Bounds on the charge gap of an acyclic C₁₁H₁₃ radical in the extended Hubbard model

The molecule is C₁₁H₁₃, with the SMILES [CH2]C(=C)C=CC=CC(=C)C=C. Its 11 carbons, numbered in that order, have one π orbital each, and the 10 bonds are 1–2–3, 4–5–6–7–8–9, 10–11, 2–4 and 8–10. The Hamiltonian is H = −t Σ hᵢⱼ + U Σ nᵢ↑nᵢ↓ + V Σ (nᵢ − 1)(nⱼ − 1), where hᵢⱼ = Σσ (c†ᵢσ cⱼσ + h.c.) hops along a bond. Here t = 1, U = 8 and V = 1.5 on the bonds, so energies are in units of t.

E(N) is the lowest energy of this finite lattice model with N π electrons and any spin. We bound Δ = E(12) + E(10) − 2E(11), the model's ionization energy less its electron affinity.

Bounds are rounded outwards (lower ones down, upper ones up). Differences and percentages come from the printed numbers.

The Hückel levels are ±2.029, ±1.848, ±1.321, ±0.765, ±0.373 and 0, so 11 free electrons leave an open shell, with one in the orbital at 0. Atom by atom, the frontier orbital is (0.71, 0, −0.71, 0, 0, 0, 0, 0, 0, 0, 0) at 0. The interaction alone is least for occupations such as 11111111110, 11111111111 and 21111111111, with 10, 11 and 12 electrons. The graph is bipartite, so particle–hole symmetry gives E(12) = E(10) + 8.

energy | N = 10 | N = 11 | N = 12 | second difference
free electrons | −12.672 | −12.672 | −12.672 | 0.000
least interaction energy | 0 | 0 | 8 | 8
best determinant found (upper bounds) | −4.051 | −2.980 | 3.949 | 5.858
Lanczos vector (upper bounds) | −5.405 | −3.906 | 2.595 | 5.002

The Lanczos vectors have spins 1, 1/2 and 1. To prove Δ > 0, lower bounds on E(10) and E(12) must add up to more than 2×(−3.906) = −7.812. For each N we minimize ⟨H⟩ over moments for which ⟨A†B⟩ is a positive semidefinite matrix and ⟨A†(Σnᵢ − N)⟩ = 0, averaging over the symmetry (1↔3), and verify the dual solution in interval arithmetic. For N = 11 every multiplet has a member with total Sᶻ = ½, so that is fixed too. Rung 0 draws A and B from 1, cᵢσ, nᵢ, nᵢ↑nᵢ↓, cᵢ↑cᵢ↓ and the spins Sᵢ, and each later rung adds a family, all together with adjoints, spin-rotated images and i ↔ j.

rung | added | most moments | seconds | E(10) ≥ | E(11) ≥ | E(12) ≥ | Δ ≥ | Δ ≤
0 | – | 387 | 0.5 | −13.487 | −12.673 | −5.487 | −11.162 | 22.536
1 | nᵢ↓cᵢ↑ on the 11 atoms | 524 | 0.8 | −8.654 | −5.764 | −0.654 | −1.496 | 8.718
2 | c†ᵢσ cⱼσ′ and cᵢσ cⱼσ′ on the 10 bonds | 1172 | 4.4 | −7.178 | −4.636 | 0.822 | 1.456 | 6.462
3 | Sᶻᵢcⱼ↑ + S⁻ᵢcⱼ↓ on the 10 bonds | 1573 | 7.7 | −6.767 | −4.267 | 1.233 | 2.278 | 5.724
4 | nᵢcⱼ↑ on the 10 bonds | 2199 | 22 | −6.381 | −4.230 | 1.619 | 3.050 | 5.650
5 | c†ⱼ↓cᵢ↑cᵢ↓ on the 10 bonds | 3041 | 63 | −6.071 | −4.172 | 1.929 | 3.670 | 5.534

Rung 2 is the first to prove Δ > 0. By the last, 11 electrons are favoured over both 10 and 12 for every chemical potential between −3.906 + 6.071 = 2.165 and 1.929 + 3.906 = 5.835. Rung 3 shows that the determinants' 5.858 is too high. The last brackets on the three energies are 0.666, 0.266 and 0.666 wide, which makes that on Δ 1.864 wide, or 37% of the trial states' |Δ|.

Rung 4 gives these bounds when it is told less about the sector.

rung 4 with | E(10) ≥ | E(11) ≥ | E(12) ≥ | Δ ≥ | Δ ≤
no condition on Sᶻ | −6.381 | −4.255 | 1.619 | 3.050 | 5.700
only ⟨Σnᵢ⟩ = N | −6.381 | −4.255 | 1.619 | 3.050 | 5.700

These are some of the last rung's uncertified moments, with the symmetry-averaged trial states' in brackets.

moment | N = 10 | N = 11 | N = 12
⟨n₁⟩ | 0.938 (0.968) | 1.000 (1.000) | 1.062 (1.032)
⟨n₂⟩ | 0.904 (0.933) | 1.000 (1.000) | 1.096 (1.067)
⟨n₄⟩ | 0.882 (0.865) | 1.000 (1.000) | 1.118 (1.135)
⟨n₅⟩ | 0.883 (0.859) | 1.000 (1.000) | 1.117 (1.141)
⟨n₆⟩ | 0.879 (0.840) | 1.000 (1.000) | 1.121 (1.160)
⟨n₇⟩ | 0.875 (0.841) | 1.000 (1.000) | 1.125 (1.159)
⟨n₈⟩ | 0.877 (0.871) | 1.000 (1.000) | 1.123 (1.129)
Σ⟨nᵢ↑nᵢ↓⟩ | 0.446 (0.435) | 0.508 (0.498) | 1.446 (1.435)

For other values of V rung 4 gives:

V | E(10) | E(11) | E(12) | Δ ≥ | trial Δ | Δ ≤
0 | [−5.514, −4.804] | [−3.568, −3.292] | [2.486, 3.196] | 3.556 | 4.976 | 5.528
1 | [−6.034, −5.173] | [−3.979, −3.679] | [1.966, 2.827] | 3.290 | 5.012 | 5.612
2 | [−6.805, −5.680] | [−4.514, −4.162] | [1.195, 2.320] | 2.714 | 4.964 | 5.668
4 | [−9.548, −7.838] | [−6.442, −5.695] | [−1.548, 0.162] | 0.294 | 3.714 | 5.208
8 | [−41.255, −41.244] | [−34.860, −33.466] | [−33.255, −33.244] | −7.578 | −7.556 | −4.768